Density-matrix bounds for nitric acid (HNO₃) as the N–O1 bond stretches, (8e, 7o)

The model geometry is planar Cs, with these bond lengths in Å: N–O1 1.38; N–O2 1.19; N–O3 1.20; O1–H 0.97. Angles: O2–N–O1 114°, O3–N–O1 116°, H–O1–N 104°. Dihedral: O2–N–O1–H 180°. From there N–O1 is set to r = 1.38, 1.7, 2, 2.3, 2.8 and 3.5 Å, the pieces moving rigidly. At each point H is the Coulomb Hamiltonian of 8 electrons in the 7 natural orbitals of a ¹A′ CASSCF/cc-pVDZ solution, with 12 inner orbitals (11 a′, 1 a″) kept full. This finite model is defined by its integrals in double precision, and its lower bounds say nothing about the continuum.

Orbitals at 1.38 Å (Cs labels; main atomic weights):
1 (a″): π(N–O2, N–O3); N 2p 53%, O2 2p 31%
2 (a′): σ(N–O3); O3 2p 45%, N 2s 22%, N 2p 21%
3 (a′): σ(N–O1); O1 2p 48%, N 2p 35%
4 (a″): nonbonding π; O3 2p 59%, O2 2p 39%
5 (a″): π*(N–O2, N–O3); N 2p 44%, O3 2p 26%
6 (a′): σ*(N–O1, N–O3); O1 2p 32%, N 2s 27%, N 2p 19%
7 (a′): σ*(N–O3); N 2p 40%, O3 2p 27%

E(r) is H's lowest singlet eigenvalue, in millihartree (mEh) from −279.467 hartree. The correlation energy will mean its depth below the restricted Hartree–Fock solution of H that is reached from Φ, the closed-shell determinant of these orbitals with most weight in that state. How do the lower bounds hold up along this path, and do MP2 or coupled cluster fall below them?

Energy bounds are rounded outwards (lower ones down, upper ones up), and MP2, CCSD and CCSD(T) energies towards E. The bounds' gaps, and the percentages that follow, come from the printed numbers.

⟨H⟩ is linear in the one- and two-electron density matrices (the moments), so its minimum under conditions that every state obeys is a lower bound, here certified in interval arithmetic. The minimizing moments are called the optimum. With annihilators a, occupations n = a†a and their total N, ⟨B†B⟩ ≥ 0 for any linear combination B of monomials aa (D), a†a† (Q) or a†a (G). For aaa (T1) or a†aa (T2), the three-electron terms cancel in ⟨B†B + BB†⟩ ≥ 0. The moments are spin-invariant, and obey the sum rules ⟨X(N − 8)⟩ = ⟨XS_z⟩ = 0 for X = 1 or a†a.

Full CI gives the trial state Ψ (¹A′), which is numerically exact, so the gaps below are the lower bounds' own slack.
r | natural occupations | weight of Φ | correlation energy | E ≤
1.38 Å | 1.98 1.98 1.97 1.93 0.09 0.03 0.02 | 0.93 | 122 | −123.662
1.7 Å | 1.98 1.98 1.92 1.89 0.12 0.10 0.02 | 0.88 | 149 | −97.154
2 Å | 1.98 1.98 1.93 1.70 0.30 0.10 0.02 | 0.80 | 183 | −69.575
2.3 Å | 1.98 1.97 1.93 1.46 0.54 0.09 0.02 | 0.69 | 225 | −56.855
2.8 Å | 1.97 1.95 1.92 1.20 0.83 0.11 0.02 | 0.55 | 289 | −52.771
3.5 Å | 1.97 1.95 1.92 1.07 0.96 0.11 0.02 | 0.45 | 338 | −51.216

Lower bounds, with each gap as a share of the correlation energy:
r | DQ | DQG | DQG+T1 | DQG+T1+T2
1.38 Å | −446 (264%) | −131.90 (6.8%) | −126.73 (2.5%) | −124.091 (0.35%)
1.7 Å | −434 (226%) | −108.20 (7.4%) | −101.41 (2.9%) | −97.712 (0.37%)
2 Å | −399 (180%) | −83.13 (7.4%) | −75.28 (3.1%) | −70.223 (0.35%)
2.3 Å | −416 (160%) | −72.99 (7.2%) | −64.18 (3.3%) | −57.648 (0.35%)
2.8 Å | −435 (132%) | −66.80 (4.9%) | −61.18 (2.9%) | −53.557 (0.27%)
3.5 Å | −455 (119%) | −65.03 (4.1%) | −59.54 (2.5%) | −51.999 (0.23%)
mean seconds | 0.1 | 0.2 | 0.4 | 2.8

Next is the DQG optimum, uncertified. An eigenvalue is the least value of a condition's mean square over B with coefficients of norm 1 (– if above −10⁻⁵).
r | DQG gap | largest difference from Ψ's occupations | T1 eigenvalue | T2 eigenvalue | gap closed by T1
1.38 Å | 8.238 | 0.0072 | −0.0049 | −0.0067 | 63%
1.7 Å | 11.046 | 0.015 | −0.0081 | −0.014 | 61%
2 Å | 13.555 | 0.021 | −0.011 | −0.019 | 58%
2.3 Å | 16.135 | 0.023 | −0.011 | −0.019 | 55%
2.8 Å | 14.029 | 0.021 | −0.011 | −0.020 | 40%
3.5 Å | 13.814 | 0.022 | −0.011 | −0.019 | 40%

At 1.38 Å, Ψ has the leading weights |2222000⟩ 0.927, |2220200⟩ 0.030, |2202020⟩ 0.0075 (digits are occupations of that point's natural orbitals, in order). The DQG optimum violates T1, for example on orbitals 3 [σ(N–O1)], 6 [σ*(N–O1, N–O3)] and 7 [σ*(N–O3)]. For B = a₇↑a₆↑a₃↑ (braces are anticommutators), {B†, B} = n₃↑n₆↑n₇↑ + (1−n₃↑)(1−n₆↑)(1−n₇↑) = 1 − n₃↑ − n₆↑ − n₇↑ + n₃↑n₆↑ + n₃↑n₇↑ + n₆↑n₇↑ has the mean 0.0002 in Ψ, but −0.0011 in that optimum. Alone, this inequality gives E ≥ −131.80, closing 1.2% of the gap.

That optimum also violates T2, for example on orbitals 2 [σ(N–O3)], 3 [σ(N–O1)] and 7 [σ*(N–O3)]. Take B₁ = a†₂↓a₇↑a₃↑ and B₂ = a†₃↓a₇↑a₃↑.
rounded mean of | Ψ | DQG
{B₁†, B₁} = (1−n₂↓)n₃↑n₇↑ + n₂↓(1−n₃↑)(1−n₇↑) = n₂↓ − n₂↓n₃↑ − n₂↓n₇↑ + n₃↑n₇↑ | 0.0119 | 0.0105
{B₂†, B₂} = n₃↑(1−n₃↓)n₇↑ + (1−n₃↑)n₃↓(1−n₇↑) | 0.0027 | 0.0011
{B₁†, B₂} = −[n₃↑n₇↑ − (1−n₃↑)(1−n₇↑)]a†₃↓a₂↓ = (1 − n₃↑ − n₇↑)a†₃↓a₂↓ | 0.0044 | 0.0049
In the last column the cross term's size exceeds the Cauchy–Schwarz limit √(0.0105×0.0011) = 0.0034. For B = B₁ − 2B₂, ⟨B†B + BB†⟩ = 0.0105 + 4×0.0011 − 4×0.0049 = −0.0047, against 0.0051 in Ψ. Alone, this 2×2 block gives E ≥ −131.83, closing 0.8% of the gap.

At 2.3 Å, where the DQG gap is largest in mEh, Ψ has the leading weights |2222000⟩ 0.688, |2220200⟩ 0.252, |2202020⟩ 0.020. The DQG optimum violates T1, for example on orbitals 1 [π(N–O2, N–O3)], 3 [mixed π] and 6 [π*(N–O2, N–O3)]. Take B₁ = a₆↑a₁↓a₁↑ and B₂ = a₆↑a₃↓a₃↑.
rounded mean of | Ψ | DQG
{B₁†, B₁} = n₁↑n₁↓n₆↑ + (1−n₁↑)(1−n₁↓)(1−n₆↑) = 1 − n₁↑ − n₁↓ − n₆↑ + n₁↑n₁↓ + n₁↑n₆↑ + n₁↓n₆↑ | 0.035 | 0.032
{B₂†, B₂} = n₃↑n₃↓n₆↑ + (1−n₃↑)(1−n₃↓)(1−n₆↑) | 0.010 | 0.003
{B₁†, B₂} = [n₆↑ + (1−n₆↑)]a†₁↑a†₁↓a₃↓a₃↑ = a†₁↑a†₁↓a₃↓a₃↑ | 0.014 | 0.017
In the last column the cross term's size exceeds the Cauchy–Schwarz limit √(0.032×0.003) = 0.010. For B = B₁ − 2B₂, ⟨B†B + BB†⟩ = 0.032 + 4×0.003 − 4×0.017 = −0.024, against 0.019 in Ψ. Alone, this 2×2 block gives E ≥ −72.82, closing 1.1% of the gap.

That optimum also violates T2, for example on orbitals 3 [mixed π], 5 [σ*(N–O1)] and 6 [π*(N–O2, N–O3)]. For B = a†₅↓a₆↑a₃↑, {B†, B} = n₃↑(1−n₅↓)n₆↑ + (1−n₃↑)n₅↓(1−n₆↑) = n₅↓ − n₃↑n₅↓ + n₃↑n₆↑ − n₅↓n₆↑ has the mean 0.008 in Ψ, but −0.004 in that optimum. Alone, this inequality gives E ≥ −72.92, closing 0.4% of the gap.

At 3.5 Å, Ψ has the leading weights |2222000⟩ 0.445, |2220200⟩ 0.399, |2221100⟩ 0.077. The DQG optimum violates T1, for example on orbitals 1 [π(N–O2, N–O3)], 3 [nonbonding π] and 6 [π*(N–O2, N–O3)]. Take B₁ = a₆↑a₁↓a₁↑ and B₂ = a₆↑a₃↓a₃↑.
rounded mean of | Ψ | DQG
{B₁†, B₁} = n₁↑n₁↓n₆↑ + (1−n₁↑)(1−n₁↓)(1−n₆↑) = 1 − n₁↑ − n₁↓ − n₆↑ + n₁↑n₁↓ + n₁↑n₆↑ + n₁↓n₆↑ | 0.038 | 0.033
{B₂†, B₂} = n₃↑n₃↓n₆↑ + (1−n₃↑)(1−n₃↓)(1−n₆↑) | 0.011 | 0.000
{B₁†, B₂} = [n₆↑ + (1−n₆↑)]a†₁↑a†₁↓a₃↓a₃↑ = a†₁↑a†₁↓a₃↓a₃↑ | 0.013 | 0.020
In the last column B₂ has a mean square of about zero, which by Cauchy–Schwarz leaves no room for such a cross term. For B = B₁ − 2B₂, ⟨B†B + BB†⟩ = 0.033 + 4×0.000 − 4×0.020 = −0.047, against 0.030 in Ψ. Alone, this 2×2 block, the better of two tried, gives E ≥ −64.71, closing 2.3% of the gap.

MP2, CCSD (iterated from the CISD amplitudes) and CCSD(T) are floating-point values for the same H, on the restricted Hartree–Fock solution that Φ relaxes to. A value below a lower bound is marked with the first rung that shows it. A ? means that the printed bounds do not decide. Unmarked values lie above E.
r | HOMO–LUMO gap (hartree) | MP2 | CCSD | CCSD(T)
1.38 Å | 0.65 | −98.4 | −121.0 | −123.07
1.7 Å | 0.63 | −57.9 | −93.8 | −96.54
2 Å | 0.49 | −9.9 | −65.1 | −69.17
2.3 Å | 0.35 | 22.3 | −49.4 | −57.14 ?
2.8 Å | 0.23 | 35.0 | −31.9 | −56.9 < DQG+T1+T2
3.5 Å | 0.16 | 1.7 | −27.9 | −60.9 < DQG+T1
CCSD(T) is below this H's exact energy at 2.8 Å and 3.5 Å, at 3.5 Å by at least −51.999 − (−60.9) = 8.901 mEh (2.6% of the correlation energy).

One point's lower bound and another's upper bound enclose E(3.5 Å) − E(1.38 Å), which the trial energies put at 72.446.
conditions | at least | at most | width over that
DQG | −65.03 − (−123.662) = 58.632 | −51.216 − (−131.90) = 80.684 | 30%
DQG+T1 | −59.54 − (−123.662) = 64.122 | −51.216 − (−126.73) = 75.514 | 16%
DQG+T1+T2 | −51.999 − (−123.662) = 71.663 | −51.216 − (−124.091) = 72.875 | 1.7%
DQG proves that 1.38 Å is the lowest of these points in this orbital space, whereas DQ cannot rule out 1.7 Å, 2 Å, 2.3 Å, 2.8 Å or 3.5 Å.